The ground-state spin of spins 1/2 and 3/2 on a polyhedron of 1 triangle, 6 quadrilaterals and 3 pentagons

Sites 1, 2, 4…13 have spin s = 3/2; site 3 has spin s = 1/2. H = Σ J Sᵢ·Sⱼ over 21 bonds:
J = 4 on the path 4–5–…–13, 1–2, 1–8, 1–10, 2–13, 4–12, 5–11, 6–9, 9–11, 10–13
J = 1 on 2–3, 3–4, 3–7
Without diagonalizing, which total spin from 1/2 to 37/2 has the least energy E(S)? M is the total Sᶻ.

Bounds are rounded outwards (lower ones down, upper ones up). Differences and the percentage come from the printed bounds.

Lieb–Mattis fails on the loop 9–10–11–9, with its 3 antiferromagnetic bonds. A best collinear state turns 2, 4, 6, 8, 10, 11 down and frustrates 3–7, 10–11, 12–13, for an energy −164.25 + 2×18.75 = −126.75 and |M| = 1/2. A matrix-product state certifies E(1/2) ≤ −172.38. Any sector with a lower bound above that is out.

Split H − 11M into solvable pieces, whose minima add up to a lower bound. S(A) sums the spins on the sites A, and a ⊗ b → c gives the sizes of two spins and of their sum. M′ is a piece's own M:
  0.5 S₁·S₂ − M′ is least at 3/2 ⊗ 3/2 → 1: 0.5×(−2.75) − 1×1 = −2.375; likewise S₂·S₁₃, S₄·S₅, S₄·S₁₂, S₆·S₇ and S₇·S₈
  3 S₁·S₈ − 3M′ is least at 3/2 ⊗ 3/2 → 0: 3×(−3.75) − 3×0 = −11.25; likewise S₅·S₆ and S₁₂·S₁₃
  S₂·S₃ − 2M′ is least at 3/2 ⊗ 1/2 → 1: −1.25 − 2×1 = −3.25; likewise S₃·S₄ and S₃·S₇
  0.5 S₁·S(8,10) is least at 3/2 ⊗ 3 → 3/2: 0.5×(−6) = −3; likewise S₅·S(6,11), S₆·S(5,9), S₈·S(1,9), S₁₂·S(11,13) and S₁₃·S(10,12)
  2 S(9,10,11)² − 4M′ is least at spin 1/2: 2×0.75 − 4×(1/2) = −0.5
  3.5 S(1,13)·S(2,10) − 7M′ is least at 3 ⊗ 3 → 1: 3.5×(−11) − 7×1 = −45.5; likewise S(4,11)·S(5,12) and S(6,8)·S(7,9)
Bonds in several pieces get their full J: 3.5 + 0.5 = 4 on 1–2, 1–10; 3 + 2×0.5 = 4 on 1–8 (and bonds equivalent by symmetry). The pieces' fields total 7 + 3 + 1 = 11 on 1, 5, 6, 8, 12, 13; 7 + 2 + 2×1 = 11 on 2, 4, 7; 3×2 = 6 on 3; 7 + 4 = 11 on 9, 10, 11. The field missing on single spins costs at most 5×(1/2) = 2.5. Subtract the squares' s(s+1) terms, 22.5. The sum is −6×2.375 − 3×11.25 − 3×3.25 − 6×3 − 0.5 − 3×45.5 − 2.5 − 22.5 = −237.75, so at M = S, E(S) ≥ −237.75 + 11S. That reaches −172.38 at S ≈ 5.94, and excludes S ≥ 13/2.

A moment bound minimizes ⟨H⟩ requiring only ⟨O†O⟩ ≥ 0 for spin polynomials O of a given degree (at degree 3, scalars and vectors on connected sites), and that S² acts as S(S+1) in the moments used. Optimality adds two facts about a sector's lowest state: ⟨[H, Sᵢ·Sⱼ×Sₖ]⟩ = 0, and ⟨[O, [H, O]]⟩ ≥ 0 for O = Σ c Sᵢ·Sⱼ. Certified bounds on E(S) (costs are for S = 1/2), with a dash where one wasn't run:
S | multiplets | degree 1 (17 moments, <0.1 s) ≥ | degree 2 (549, 0.6 s) ≥ | + optimality (549, 1 s) ≥ | + degree 3 (2791, 12 s) ≥ | trial ≤
1/2 | 202,070 | −235.50 | −174.63 | −174.07 | −172.70 | −172.38
3/2 | 369,512 | −234.06 | −172.72 | −172.14 | −170.74 | −169.43
5/2 | 477,102 | −230.88 | −169.03 | – | – | –
7/2 | 515,008 | −225.98 | −163.54 | – | – | –
9/2 | 489,500 | −219.36 | −156.18 | – | – | –
11/2 | 418,704 | −210.99 | −146.87 | – | – | –
The spins not listed are already excluded.

Degree 1 removes none; degree 2 removes S = 5/2 to 11/2; optimality removes S = 3/2. E(1/2) is enclosed to 0.32 (0.19% of 172.38). So the ground state has S = 1/2, as the collinear state suggests. The lowest level of another spin lies between −170.74 + 172.38 = 1.64 and −169.43 + 172.7 = 3.27 higher.

Uncertified, symmetrized ⟨Sᵢ·Sⱼ⟩ at S = 1/2 in the last relaxation (trial state in brackets), for one bond of each symmetry class: −2.81 (−2.81) on 1–2, −2.15 (−2.14) on 1–8, −2.63 (−2.64) on 1–10, −0.07 (−0.07) on 2–3, −1.34 (−1.32) on 9–10.